Free energy of the repulsive lattice gas on the prismatic pentagonal lattice

The infinite prismatic pentagonal lattice has sites A, B and C in each cell (x,y). The bonds are A–B, A–B(−1,0), A–C(0,−1), B–C, C–C(1,0) and their translates, where a bare letter means cell 0. Each site holds n = 0 or 1 particles. The Boltzmann weight has a factor (1/5)^(nᵢnⱼ) for each bond and 3^nᵢ for each site. Z sums these weights on a box of N sites with free boundaries. Bound p = lim (ln Z)/N, which is −βf per site.

Bounds are rounded outwards (lower ones down, upper ones up). Gaps and percentages come from the printed numbers.

Give the states 0, 1 independent probabilities (5/8, 3/8) on A and B; (8/11, 3/11) on C. By Gibbs–Bogoliubov, p is at least any state's entropy plus its mean log weight, here 0.63636 + 0.18673 ln(1/5) + (15/44) ln 3, so p ≥ 0.7103.

Order the sites by y, then x, then letter, and write the weight as a product of one factor W per site, which depends on that site and on a few earlier ones, its shield. Summing over the last site turns its W into a number R(shield), and so on backwards, so each site multiplies Z by between min R and max R. Moving a positive factor from some sites in one W to their translates in another leaves p unchanged, and can make R more even. Each site is numbered 0, and its shield 1, 2, … is the first k of its list, but always includes those before the semicolon, with which it interacts.
A: B(−1,0), C(0,−1); C(−1,0), C(1,−1), C(2,−1), C(3,−1), C(4,−1), C(−2,0), C(5,−1), C(−3,0)
B: A; C(−1,0), C(1,−1), C(2,−1), C(3,−1), C(4,−1), C(−2,0), C(5,−1), C(−3,0), C(6,−1)
C: B, C(−1,0); C(2,−1), C(1,−1), C(3,−1), C(4,−1), C(−2,0), C(5,−1), C(−3,0), C(6,−1)

With nothing moved, only the sites that interact with site 0 matter.
A: W = (1/5)^(n₀n₁ + n₀n₂) · 3^n₀, so R(00) = 1 + 3 = 4, R(01) = R(10) = 1 + 3/5 = 8/5, R(11) = 1 + 3/25 = 28/25.
B: W = (1/5)^(n₀n₁) · 3^n₀, so R(0) = 1 + 3 = 4, R(1) = 1 + 3/5 = 8/5.
C: W = (1/5)^(n₀n₁ + n₀n₂) · 3^n₀, so R(00) = 1 + 3 = 4, R(01) = R(10) = 1 + 3/5 = 8/5, R(11) = 1 + 3/25 = 28/25.
Hence 28/25 × 8/5 × 28/25 ≤ e^(3p) ≤ 4 × 4 × 4, and 0.232 ≤ p ≤ 1.387.

At k = 1, move factors from 1 of A to 0 of B; 2 of A to 0 of C; 1 of B to 0 of A; 1 of C to 0 of B and 2 of C to 0 of C.
A: W = (1/5)^(n₀n₁ + n₀n₂) · 3^n₀ · (8/5)^(n₁ + n₂) · (5/9)^n₀, so R(00) = 1 + 5/3 = 8/3, R(01) = R(10) = 8/5 + 8/15 = 32/15, R(11) = 64/25 + 64/375 = 1024/375.
B: W = (1/5)^(n₀n₁) · 3^n₀ · (5/8)^n₀ · (9/5)^n₁ · (2/3)^n₀, and R = 1 + 5/4 = 9/4 always.
C: W = (1/5)^(n₀n₁ + n₀n₂) · 3^n₀ · (5/8)^n₀ · (3/2)^(−n₀ + n₁ + n₂), so R(00) = 1 + 5/4 = 9/4, R(01) = R(10) = 3/2 + 3/8 = 15/8, R(11) = 9/4 + 9/80 = 189/80.
Hence 32/15 × 9/4 × 15/8 ≤ e^(3p) ≤ 1024/375 × 9/4 × 189/80, and 0.732 ≤ p ≤ 0.892.

At k = 2, move factors from 1 of A to 0 of B; 2 of A to 0 of C; 1 of B to 0 of A; 2 of B to 0 of C; 1 of C to 0 of B; 2 of C to 0 of C and 1,2 of C to 0,2 of B.
A: W = (1/5)^(n₀n₁ + n₀n₂) · 3^n₀ · (11/7)^(n₁ + n₂) · (6/11)^n₀, so R(00) = 1 + 1.636 = 2.636, R(01) = R(10) = 1.5714 + 0.5143 ≈ 2.086, R(11) = 2.469 + 0.162 = 2.631.
B: W = (1/5)^(n₀n₁) · 3^n₀ · (7/11)^n₀ · (11/6)^n₁ · (6/7)^n₂ · (5/9)^n₀ · (3/2)^(n₀n₂), so R(00) = 1 + 35/33 = 68/33, R(01) = 6/7 + 15/11 = 171/77, R(10) = 11/6 + 7/18 = 20/9, R(11) = 11/7 + 1/2 = 29/14.
C: W = (1/5)^(n₀n₁ + n₀n₂) · 3^n₀ · (7/11)^n₀ · (7/6)^n₀ · (9/5)^(−n₀ + n₁ + n₂) · (2/3)^(n₁n₂), so R(00) = 1 + 1.237 = 2.237, R(01) = R(10) = 1.800 + 0.445 = 2.245, R(11) = 2.160 + 0.107 = 2.267.
Hence, rounding outwards, 2.085 × 68/33 × 2.237 ≤ e^(3p) ≤ 2.637 × 20/9 × 2.267, and 0.754 ≤ p ≤ 0.863.

Next, arbitrary moved factors are optimized for each side separately, the lower one by a local search. The upper bound is then the Markov entropy decomposition, which replaces the entropy per site by that of a site given its shield. Gaps are relative to Δ = p − 0.5719, the gain over uniformly random states, which is 0.237 at the midpoint of the best bounds.
k | shield states | p ≥ | p ≤ | gap/Δ | time
1 | 10 | 0.776 | 0.876 | 42% | 0.2 s
2 | 12 | 0.782 | 0.852 | 30% | 0.2 s
3 | 24 | 0.797 | 0.820 | 9.7% | 0.2 s
4 | 48 | 0.8078 | 0.8096 | 0.76% | 0.2 s
6 | 192 | 0.80861 | 0.80920 | 0.25% | 0.3 s
8 | 768 | 0.808816 | 0.808879 | 0.027% | 2 s
10 | 3,072 | 0.8088404 | 0.8088458 | 0.0023% | 44 s

Adding C(1,−1) for A, C(2,−1) for B and C(1,−1) for C at k = 4 divides the gap by 13, while adding C(−1,0) for B at k = 2 removes 30% of it. The Bethe approximation, 0.8111, lies 0.95% of Δ above the best upper bound. At k = 6, the upper bound is 1.387 with nothing moved, 0.8759 with one-site factors, 0.81008 with pairs, 0.80921 with triples and 0.80920 with four-site factors, as with all factors.

The local distribution that attains the k = 10 upper bound has, uncertified, ⟨nᵢnⱼ⟩ = 0.061 and ⟨nᵢ⟩ = 0.367, against 0.112 and 0.341 in the product state. With the weight 3^(nᵢ) changed to w^(nᵢ), w = 200/67 gives p ≤ 0.8070150 and w = 603/200 gives p ≤ 0.8106789. As p is convex in ln w, with slope ⟨nᵢ⟩, chords to p ≥ 0.8088404 prove 0.3659 ≤ ⟨nᵢ⟩ ≤ 0.3687, averaged over sites.